Frustration among eleven commuting Pauli strings on six qubits

Each site has a spin ½ with Pauli matrices X, Y, Z, and a string is a product of these. Using the relations among its commuting terms, find the lowest eigenvalue E₀ of
  (a) H = 3Y₃Y₄ − Z₅Z₆ − Y₁X₂Y₃ − Y₁X₂Y₄ − 3Z₁Y₂Y₄ − Y₃X₅X₆ − 2Y₄X₅X₆ + Y₁X₂X₅X₆ − X₁Z₃Z₄Z₅ − 3X₁Z₃Z₄Z₆ − 2Z₂X₃X₄Z₅
  (b) H = −3X₁Z₂ + 2Y₃X₄ − 4X₅Y₆ + 4Y₁X₂Y₃ − 3Z₁Y₂Y₃ − 2Z₁Y₂X₄ + 2Y₁X₂X₄ − 3Y₃Y₅Z₆ + 3X₄Z₅X₆ − 3Z₂X₃Z₄X₅ + 4Z₂X₃Z₄Y₆
  (c) H = −2Z₁Z₂ − 3Y₃Y₄ + 2X₅X₆ + Y₁X₂Y₃ − 2X₁Y₂Y₄ − 2Y₃Z₅Y₆ − Y₄Z₅Y₆ + 2Z₁Z₂Y₃Y₄ + X₁Y₂Y₅Z₆ − 3Z₁Z₃X₄X₆ − 2Y₃Y₄X₅X₆
  (d) H = −5Y₁X₂ − 2Y₃Y₄ − 5X₅X₆ − 4X₁Z₂Y₃ + 4Z₁Y₂Y₄ + 4X₁Z₂Y₄ − 4Y₃Y₅Z₆ − 5Y₄Y₅Z₆ + 4X₁Z₂Y₅Z₆ − 3Y₁X₃Z₄X₅ + 3Y₁Z₃X₄X₆

(a) Give each string the sign that H favours: g₁ = −Y₃Y₄, g₂ = Z₅Z₆, g₃ = Y₁X₂Y₃, g₄ = Y₁X₂Y₄, g₅ = Z₁Y₂Y₄, g₆ = Y₃X₅X₆, g₇ = Y₄X₅X₆, g₈ = −Y₁X₂X₅X₆, g₉ = X₁Z₃Z₄Z₅, g₁₀ = X₁Z₃Z₄Z₆, g₁₁ = Z₂X₃X₄Z₅. With the projectors uₖ = (1 − gₖ)/2,
  H = −19 + 6u₁ + 2u₂ + 2u₃ + 2u₄ + 6u₅ + 2u₆ + 4u₇ + 2u₈ + 2u₉ + 6u₁₀ + 4u₁₁.

Where a product is −1, at least one factor is −1. Among the frustrated products are
  g₁g₆g₇ = (−Y₄X₅X₆)(Y₄X₅X₆) = −1, so u₁ + u₆ + u₇ ≥ 1
  g₄g₇g₈ = (Y₁X₂X₅X₆)(−Y₁X₂X₅X₆) = −1, so u₄ + u₇ + u₈ ≥ 1
With weights 2 and 2 they add up to 2u₁ + 2u₄ + 2u₆ + 4u₇ + 2u₈ ≥ 4. No coefficient exceeds H's, so E₀ ≥ −19 + 4 = −15.

The strings g₁, g₂, g₃, g₅, g₆ and g₉ are independent, so some state has g₁ = g₂ = g₃ = g₅ = g₉ = 1, g₆ = −1. In it
  g₄ = −g₁g₃ = −1
  g₇ = −g₁g₆ = 1
  g₈ = −g₃g₆ = 1
  g₁₀ = g₂g₉ = 1
  g₁₁ = g₃g₅g₉ = 1
It pays for g₄ and g₆, and has energy −19 + 2 + 2 = −15. The bounds meet, so E₀ = −15.

(b) Let g₁ = X₁Z₂, g₂ = −Y₃X₄, g₃ = X₅Y₆, g₄ = −Y₁X₂Y₃, g₅ = Z₁Y₂Y₃, g₆ = Z₁Y₂X₄, g₇ = −Y₁X₂X₄, g₈ = Y₃Y₅Z₆, g₉ = −X₄Z₅X₆, g₁₀ = Z₂X₃Z₄X₅, g₁₁ = −Z₂X₃Z₄Y₆. Then
  H = −33 + 6u₁ + 4u₂ + 8u₃ + 8u₄ + 6u₅ + 4u₆ + 4u₇ + 6u₈ + 6u₉ + 6u₁₀ + 8u₁₁.

Among the frustrated products are
  g₂g₄g₇ = (Y₁X₂X₄)(−Y₁X₂X₄) = −1, so u₂ + u₄ + u₇ ≥ 1
  g₃g₁₀g₁₁ = (Z₂X₃Z₄Y₆)(−Z₂X₃Z₄Y₆) = −1, so u₃ + u₁₀ + u₁₁ ≥ 1
With weights 4 and 6 they add up to 4u₂ + 6u₃ + 4u₄ + 4u₇ + 6u₁₀ + 6u₁₁ ≥ 10, so E₀ ≥ −33 + 10 = −23.

The strings g₁, g₂, g₃, g₄, g₈ and g₁₀ are independent, so some state has g₁ = g₃ = g₄ = g₈ = 1, g₂ = g₁₀ = −1. In it
  g₅ = g₁g₄ = 1
  g₆ = −g₁g₂g₄ = 1
  g₇ = −g₂g₄ = 1
  g₉ = −g₂g₃g₈ = 1
  g₁₁ = −g₃g₁₀ = 1
It pays for g₂ and g₁₀, and has energy −33 + 4 + 6 = −23. The bounds meet, so E₀ = −23.

(c) Let g₁ = Z₁Z₂, g₂ = Y₃Y₄, g₃ = −X₅X₆, g₄ = −Y₁X₂Y₃, g₅ = X₁Y₂Y₄, g₆ = Y₃Z₅Y₆, g₇ = Y₄Z₅Y₆, g₈ = −Z₁Z₂Y₃Y₄, g₉ = −X₁Y₂Y₅Z₆, g₁₀ = Z₁Z₃X₄X₆, g₁₁ = Y₃Y₄X₅X₆. Then
  H = −21 + 4u₁ + 6u₂ + 4u₃ + 2u₄ + 4u₅ + 4u₆ + 2u₇ + 4u₈ + 2u₉ + 6u₁₀ + 4u₁₁.

Among the frustrated products are
  g₁g₂g₈ = (Z₁Z₂Y₃Y₄)(−Z₁Z₂Y₃Y₄) = −1, so u₁ + u₂ + u₈ ≥ 1
  g₂g₃g₁₁ = (−Y₃Y₄X₅X₆)(Y₃Y₄X₅X₆) = −1, so u₂ + u₃ + u₁₁ ≥ 1
  g₁g₆g₇g₈ = (Z₁Z₂Y₃Z₅Y₆)(Y₄Z₅Y₆)(−Z₁Z₂Y₃Y₄) = (Z₁Z₂Y₃Y₄)(−Z₁Z₂Y₃Y₄) = −1, so u₁ + u₆ + u₇ + u₈ ≥ 1
With weights 2, 4 and 2 they add up to 4u₁ + 6u₂ + 4u₃ + 2u₆ + 2u₇ + 4u₈ + 4u₁₁ ≥ 8, so E₀ ≥ −21 + 8 = −13.

The strings g₁, g₂, g₃, g₄, g₆ and g₁₀ are independent, so some state has g₁ = −1, g₂ = g₃ = g₄ = g₆ = g₁₀ = 1. In it
  g₅ = −g₁g₂g₄ = 1
  g₇ = g₂g₆ = 1
  g₈ = −g₁g₂ = 1
  g₉ = −g₁g₃g₄g₆ = 1
  g₁₁ = −g₂g₃ = −1
It pays for g₁ and g₁₁, and has energy −21 + 4 + 4 = −13. The bounds meet, so E₀ = −13.

(d) Let g₁ = Y₁X₂, g₂ = Y₃Y₄, g₃ = X₅X₆, g₄ = X₁Z₂Y₃, g₅ = −Z₁Y₂Y₄, g₆ = −X₁Z₂Y₄, g₇ = Y₃Y₅Z₆, g₈ = Y₄Y₅Z₆, g₉ = −X₁Z₂Y₅Z₆, g₁₀ = Y₁X₃Z₄X₅, g₁₁ = −Y₁Z₃X₄X₆. Then
  H = −43 + 10u₁ + 4u₂ + 10u₃ + 8u₄ + 8u₅ + 8u₆ + 8u₇ + 10u₈ + 8u₉ + 6u₁₀ + 6u₁₁.

Among the frustrated products are
  g₁g₅g₆ = (X₁Z₂Y₄)(−X₁Z₂Y₄) = −1, so u₁ + u₅ + u₆ ≥ 1
  g₄g₇g₉ = (X₁Z₂Y₅Z₆)(−X₁Z₂Y₅Z₆) = −1, so u₄ + u₇ + u₉ ≥ 1
  g₂g₃g₁₀g₁₁ = (Y₃Y₄X₅X₆)(Y₁X₃Z₄X₅)(−Y₁Z₃X₄X₆) = (Y₁Z₃X₄X₆)(−Y₁Z₃X₄X₆) = −1, so u₂ + u₃ + u₁₀ + u₁₁ ≥ 1
With weights 8, 8 and 4 they add up to 8u₁ + 4u₂ + 4u₃ + 8u₄ + 8u₅ + 8u₆ + 8u₇ + 8u₉ + 4u₁₀ + 4u₁₁ ≥ 20, so E₀ ≥ −43 + 20 = −23.

The strings g₁, g₂, g₃, g₄, g₇ and g₁₀ are independent, so some state has g₁ = g₃ = g₄ = g₁₀ = 1, g₂ = g₇ = −1. In it
  g₅ = g₁g₂g₄ = −1
  g₆ = −g₂g₄ = 1
  g₈ = g₂g₇ = 1
  g₉ = −g₄g₇ = 1
  g₁₁ = −g₂g₃g₁₀ = 1
It pays for g₂, g₅ and g₇, and has energy −43 + 4 + 8 + 8 = −23. The bounds meet, so E₀ = −23.